XY network of seven spins with a mode that reaches one spin

With Pauli matrices X, Y, Z, and no cut-off on the quanta, whose energy is the unit,
H = h + a†a + gV(a + a†), g = 2,
h = −0.25(X₁X₂ + Y₁Y₂ + X₂X₃ + Y₂Y₃ + X₃X₄ + Y₃Y₄ + X₃X₅ + Y₃Y₅ + X₃X₆ + Y₃Y₆ + X₃X₇ + Y₃Y₇ + X₆X₇ + Y₆Y₇),
V = Z₁.
Enclose the lowest energy E.

Bounds are rounded outwards (lower ones down, upper ones up). Gaps come from the printed numbers.

h has the lowest level −2.179. With |A|² = A†A, dropping |a + gV|² leaves h − 4V² ≥ −6.180, where
V² = 1.
The bound ignores the commutators
C = [h, V] = −0.5i(X₁Y₂ − Y₁X₂),
D = [V, C] = X₁X₂ + Y₁Y₂,
C†C = 0.5 − 0.5Z₁Z₂.

Eigenstates have ⟨[H, Va]⟩ = ⟨(C − V)a − gV²⟩ = 0. Adding cg times this and its adjoint turns the square into |a + g(1 − c)V − gcC|², and leaves h − g²[(1 + c²)V² − c(1 − c)D + c²C†C]. Its lowest level, a lower bound on E for any c, is at least −6.050 at c = 0.02, −5.993 at 0.03, −5.903 at 0.05, −6.022 at 0.1 and −6.368 at 0.15 (near the best of eleven values tried, 50 ms in all). For c = 0.05 the operator is
h − 4.01V² + 0.19D − 0.01C†C = −4.015 − 0.06(X₁X₂ + Y₁Y₂) + 0.005Z₁Z₂ − 0.25(X₂X₃ + Y₂Y₃ + X₃X₄ + Y₃Y₄ + X₃X₅ + Y₃Y₅ + X₃X₆ + Y₃Y₆ + X₃X₇ + Y₃Y₇ + X₆X₇ + Y₆Y₇).

The adiabatic bound works with the coordinate q = (a + a†)/2 instead. The zero-point energy of an oscillator of frequency κ gives a†a ≥ (1 − κ²)q² − (1 − κ)/2, and what is left can be minimized at each q. The lowest level of h + 4qV is concave in q, so it lies above its chords, and its slope is at most 4 in size. At q = 0, ±0.4, …, ±2.4 it is at least −2.18, −3.486, −5.067, −6.66, −8.257, −9.855, −11.454. With κ = 0.05 the worst piece is −1.86 − 3.9975q + 0.9975q² − 0.475, at q ≈ 2.004, so E ≥ −6.341. A finer and wider grid gives −6.340 at κ = 0.05, and a coherent state at q = 2 gives E ≤ −5.854.

Ritz gives −3.482 with 1 quantum, −4.309 with 2, −5.229 with 4, −5.794 with 8 and −5.855320 with 16. From below, E ≥ x if every 128×128 pivot Fₙ = h + n − x − (n + 1)g²VFₙ₊₁⁻¹V is positive, where a completed square shows Fₙ ≥ n/2 for large n. With that and Ritz at 37 quanta, E is in [−5.8553316, −5.8553315] (0.7 s). Relative to the shift from h's level (≈ 3.68) the gaps are 8.8% (square), 1.3% (commutator) and 13% (adiabatic).

uncertified means | h | D | C†C
lowest level at c = 0 | −2.18 | 1.75 | 0.88
at c = 0.05 | −2.10 | 1.15 | 0.64
Ritz state, with ⟨a†a⟩ ≈ 4.0 | −1.86 | 0.07 | 0.52

As g varies, with the lower bounds on the left:
g | square | commutator (c) | adiabatic (κ) | E | coherent state
0.5 | −2.430 | −2.378 (0.25) | −2.516 (0.55) | [−2.328, −2.327] | −2.217
1 | −3.180 | −2.993 (0.2) | −3.318 (0.25) | [−2.906, −2.905] | −2.877
1.5 | −4.430 | −4.160 (0.1) | −4.584 (0.1) | [−4.113, −4.112] | −4.110
2 | −6.180 | −5.903 (0.05) | −6.340 (0.05) | [−5.856, −5.855] | −5.854
3 | −11.180 | −10.862 (0.03) | −11.349 (0.05) | [−10.851, −10.850] | −10.850
4 | −18.180 | −17.902 (0.02) | −18.349 (0) | [−17.849, −17.848] | −17.848